An exciton in a polarizable monolayer in a magnetic field

The Rytova–Keldysh attraction with screening length r₀ = 0.5 is v = ∫₀^∞ e^(−t) dt/√(r² + 0.25t²). In excitonic units the relative motion in the continuum plane has H = −½∇² + V, with V = −v + 0.0002r² for equal masses and zero pseudomomentum in a field B = 0.04. Enclose E, the second level with angular momentum m = 2.

Bounds are rounded outwards (lower ones down, upper ones up), and coefficients so as to lower each tangent and raise the parabola. Gaps and percentages come from the printed numbers.

On radial functions, with measure r dr, H = −½(d²/dr² + (1/r)d/dr) + 2/r² + V. Near 0, v ≈ 2 ln(0.5615/r) + 4r, and far out v ≈ 1/r − 0.25/r³. Since V ≥ −1/r, the Coulomb level with one node, n = 7/2, gives E ≥ −1²/(2·3.5²) = −2/49. V is convex in 1/r, so it lies above its tangent at r = 9.5, 0.0535 − 1.335/r. Hence E ≥ 0.0535 − 1.335²/(2·3.5²) ≥ −0.0193. V is concave in r², so it lies below the parabola −0.1151 + 0.0004266r² that touches at r = 13. Its frequency is ω = √0.0008532, so E ≤ −0.1151 + 5ω ≤ 0.031.

Some values, each from the unrounded v:
r | r·v | V | tangent | parabola
0.3 | 0.637 | −2.12 | −4.40 | −0.115
1 | 0.881 | −0.881 | −1.28 | −0.115
3 | 0.977 | −0.324 | −0.392 | −0.111
6 | 0.993 | −0.158 | −0.169 | −0.0997
8 | 0.996 | −0.112 | −0.113 | −0.0878
10 | 0.998 | −0.0798 | −0.0800 | −0.0724
20 | 0.999 | 0.0300 | −0.0133 | 0.0555
30 | 1.00 | 0.147 | 0.00900 | 0.269
60 | 1.00 | 0.703 | 0.0313 | 1.42

Temple's E ≥ ⟨H⟩ − variance/(ρ − ⟨H⟩) needs a floor ρ under all but two levels of m = 2. The tangent at r = 12, with n = 9/2, gives 0.0861 − 1.687²/(2·4.5²) ≥ 0.0158. Counting nodes in a staircase below V gives ρ = 0.048.

Lehmann's and Ritz's bounds from r² (1 + αr)exp(−αr), with a geometric sequence of α chosen afresh in each row. The moments (uncertified) are Ritz's, and the variance is that of the mixture with the highest Temple bound. Gaps are relative to the last ⟨v⟩.
functions | first α | ratio | ⟨r⟩ | ⟨v⟩ | variance | lower | upper | gap/⟨v⟩ | seconds, given the α
2 | 0.39 | 1.5 | 11.4 | 0.123 | 2.0e-4 | −0.0040 | 0.0004 | 0.037 | 0.01
3 | 0.33 | 1.2 | 11.3 | 0.118 | 1.0e-4 | −0.0028 | −0.0009 | 0.016 | 0.01
4 | 0.5 | 1.2 | 11.3 | 0.118 | 2.4e-5 | −0.00150 | −0.00106 | 0.0037 | 0.01
6 | 0.3 | 1.2 | 11.3 | 0.118 | 1.5e-5 | −0.00134 | −0.00119 | 0.0013 | 0.02
9 | 0.3 | 1.2 | 11.3 | 0.118 | 1.5e-6 | −0.001220 | −0.001200 | 1.7e-4 | 0.02
13 | 0.2 | 1.2 | 11.3 | 0.118 | 8.4e-8 | −0.0012054 | −0.0012037 | 1.4e-5 | 0.03
18 | 0.2 | 1.2 | 11.3 | 0.118 | 6.9e-9 | −0.00120396 | −0.00120382 | 1.2e-6 | 0.04

So −0.00120396 ≤ E ≤ −0.00120382. Half of the variance comes from r < 7.8 with two functions, and from r < 16 with 18. Relative to ⟨v⟩, the earlier lower bounds fall short of the best upper one by 34% (Coulomb) and 15% (tangent).

Varying r₀:
r₀ | tangent | parabola | lower | upper
0.175 | −0.0196 | 0.031 | −0.00237 | −0.00236
0.35 | −0.0194 | 0.031 | −0.00183 | −0.00182
0.5 | −0.0193 | 0.031 | −0.00121 | −0.00120
0.7 | −0.0189 | 0.0311 | −0.00026 | −0.00024
1.4 | −0.0176 | 0.0317 | 0.00345 | 0.00347